Casimir inequalities for a spin-(½, ½, 1) Heisenberg strip with three sites, one triangle and three squares per cell

Each cell n ∈ ℤ has spins aₙ, bₙ and cₙ of lengths ½, ½ and 1 (ħ = 1), and

H = Σₙ [aₙ·bₙ + aₙ·cₙ + cₙ·aₙ₊₁ + aₙ·bₙ₊₁ + bₙ·aₙ₊₁ + cₙ·cₙ₊₁].

Bound the ground-state energy per cell, e, in exact rationals by adding angular momenta.

Bounds and percentage ranges are rounded outwards (lower ends down, upper ends up). The gap and percentages come from the printed bounds.

Averaged over n, let x = ⟨aₙ·bₙ⟩, y = ⟨aₙ·cₙ + cₙ·aₙ₊₁⟩/2, z = ⟨aₙ·bₙ₊₁ + bₙ·aₙ₊₁⟩/2 and u = ⟨cₙ·cₙ₊₁⟩, so that e = x + 2y + 2z + u. A block here is two groups of spins, with one coupling inside each and one between them. The pairs in a group of total length A add up to [A(A + 1) − Σs(s + 1)]/2, and groups of lengths A ≥ B have a scalar product in [−B(A + 1), AB]. A block's lowest level, averaged over its images under the lattice's symmetries, is a linear inequality on the means, and a linear program combines these.

Single bonds give x ≥ −3/4, y ≥ −1, z ≥ −3/4 and u ≥ −2, so e ≥ −3/4 − 2 − 3/2 − 2 = −25/4 = −6.25.

Blocks of three spins:
- b₁·(a₁ + a₂) ≥ −½×(1 + 1), so x + z ≥ −1 (the last optimum had −3/2).
- (c₁ + a₂ + c₂)² ≥ 3/4 (spin ½ or more) puts its three pairs' sum at or above (3/4 − 2×2 − 3/4)/2, so 2y + u ≥ −2 (was −4).
- b₂·(a₁ + a₃) ≥ −½×(1 + 1), so z ≥ −1/2 (was −3/4).
Then e = (x + z) + (2y + u) + z ≥ −1 − 2 − 1/2 = −7/2 = −3.5. An optimal point is x = −1/2, y = −1/2, z = −1/2, u = −1.

Blocks of four spins:
- b₂·(a₁ + a₂ + a₃) ≥ −½×(3/2 + 1), so x + 2z ≥ −5/4 (was −3/2).
Then e = (x + 2z) + (2y + u) ≥ −5/4 − 2 = −13/4 = −3.25. An optimal point is x = −3/4, y = −1/2, z = −1/4, u = −1. Such blocks of five or six gain nothing in x, y, z and u alone.

Bring in the uncoupled p = ⟨bₙ·cₙ + cₙ·bₙ₊₁⟩/2, q = ⟨bₙ·bₙ₊₁⟩, r = ⟨bₙ·cₙ₊₁ + cₙ·bₙ₊₂⟩/2 and t = ⟨bₙ·bₙ₊₂⟩, which must cancel in the end:
- With b₁ + c₁ + b₂ + c₂ + b₃ of length ½, 3/2, 5/2 or 7/2, 5 a₂·(b₁ + c₁ + b₂ + c₂ + b₃) + b₁·c₁ + b₁·b₂ + b₁·c₂ + b₁·b₃ + c₁·b₂ + c₁·c₂ + c₁·b₃ + b₂·c₂ + b₂·b₃ + c₂·b₃ is at least −15/4 − 11/4 = −13/2, −25/4 − 5/4 = −15/2, −35/4 + 5/4 = −15/2 or −45/4 + 19/4 = −13/2, so 5x + 10y + 10z + u + 4p + 2q + 2r + t ≥ −15/2.
- c₂·(c₁ + c₃) ≥ −1×(2 + 1), so u ≥ −3/2.
- With c₁ + c₂ of length 0, 1 or 2, −2 b₂·(c₁ + c₂) + c₁·c₂ is at least 0 − 2 = −2, −1 − 1 = −2 or −2 + 1 = −1, so u − 4p ≥ −2.
- With c₁ + c₂ of length 0, 1 or 2, −2 b₁·(c₁ + c₂) + c₁·c₂ is at least 0 − 2 = −2, −1 − 1 = −2 or −2 + 1 = −1, so u − 2p − 2r ≥ −2.
- b₁·b₂ ≤ ½×½, so q ≤ 1/4.
- b₁·b₃ ≤ ½×½, so t ≤ 1/4.
Then e = (1/5)(5x + 10y + 10z + u + 4p + 2q + 2r + t) + (1/2)u + (1/10)(u − 4p) + (1/5)(u − 2p − 2r) − (2/5)q − (1/5)t ≥ −3/2 − 3/4 − 1/5 − 2/5 − 1/10 − 1/20 = −3. An optimal point is x = −1/4, y = −1/4, z = −3/8, u = −3/2, p = 1/8, q = 1/4, r = 1/8, t = 1/4.

All two-group blocks of up to six among nine consecutive spins (ordered a₁, b₁, c₁, a₂, …), with 16 unknowns, give e ≥ −2.9812 from 9 inequalities, a separate certificate that is not printed. The uncoupled p, q, r and t were picked with hindsight, by trying subsets of the means in this program's certificate.

From above, take products of blocks in which two groups at full length are coupled to their least total spin. The projection theorem gives the moments, and a bond between blocks has their product. Periods of 1, 2 and 3 cells were searched.
- Single spins, repeated every two cells: point a₁, a₂, c₂ up and b₁, c₁, b₂ down. Then x = −1/4, y = (−2×1/2 + 2×1/2)/4 = 0, z = −1/4 and u = −1, so e ≤ −7/4 = −1.75.
- Pairs: nothing lower was found.
- Up to four spins, repeated every two cells: couple a₁ + a₂ (spin 1) with b₁ + b₂ (spin 1) to a singlet, so that, for example, ⟨a₁·b₁⟩ = −1/2; couple c₁ with c₂ to a singlet, so that ⟨c₁·c₂⟩ = −2. Then x = −1/2, y = 0, z = (−2×1/2 + 2×0)/4 = −1/4 and u = (−2 + 0)/2 = −1, so e ≤ −2.

Numerically, locally translation-invariant density matrices on 9 spins certify e ≥ −2.801 (0.7 s for the best cluster tried), and a matrix-product state of bond dimension 32 certifies e ≤ −2.629 (3 s). The gap between the rational bounds −2.9812 (from all two-group blocks) and −2 is 0.981, about 37% of |e| ≈ 2.629. By the numerical bounds, the rational lower bound's own error is 18 to 36% of that gap.

The matrix-product state has x = −0.4431, y = −0.1020, z = −0.3314, u = −1.3194, p = 0.0630, q = 0.2099, r = 0.0211 and t = 0.1314 (uncertified). Its excess over −3, which includes its own error, is the sum of each inequality's slack times its multiplier:

inequality | slack | multiplier | product
5x + 10y + 10z + u + 4p + 2q + 2r + t ≥ −15/2 | 0.4765 | 1/5 | 0.0953
u ≥ −3/2 | 0.1806 | 1/2 | 0.0903
u − 4p ≥ −2 | 0.4286 | 1/10 | 0.0429
u − 2p − 2r ≥ −2 | 0.5124 | 1/5 | 0.1025
q ≤ 1/4 | 0.0401 | 2/5 | 0.0160
t ≤ 1/4 | 0.1186 | 1/5 | 0.0237

These products, from the rounded means, add up to 0.3707.

With coupling J on the u bonds, e = x + 2y + 2z + Ju. Keep to coupled pairs. Other blocks then matter too:
- With c₁ + c₂ of length 0, 1 or 2, 4 a₂·(c₁ + c₂) + c₁·c₂ is at least 0 − 2 = −2, −4 − 1 = −5 or −6 + 1 = −5, so 8y + u ≥ −5.
- a₂·(b₁ + c₁ + b₂ + b₃) ≥ −½×(5/2 + 1), so x + y + 2z ≥ −7/4.
- a₂·(b₁ + c₁ + b₂ + c₂ + b₃) ≥ −½×(7/2 + 1), so x + 2y + 2z ≥ −9/4.

J | optimal x, y, z, u | e ≥
0 to 1 | −1/4, −1/2, −1/2, −1 | −9/4 − J
1 to 4 | −1/4, −1/4, −1/2, −3/2 | −7/4 − (3/2)J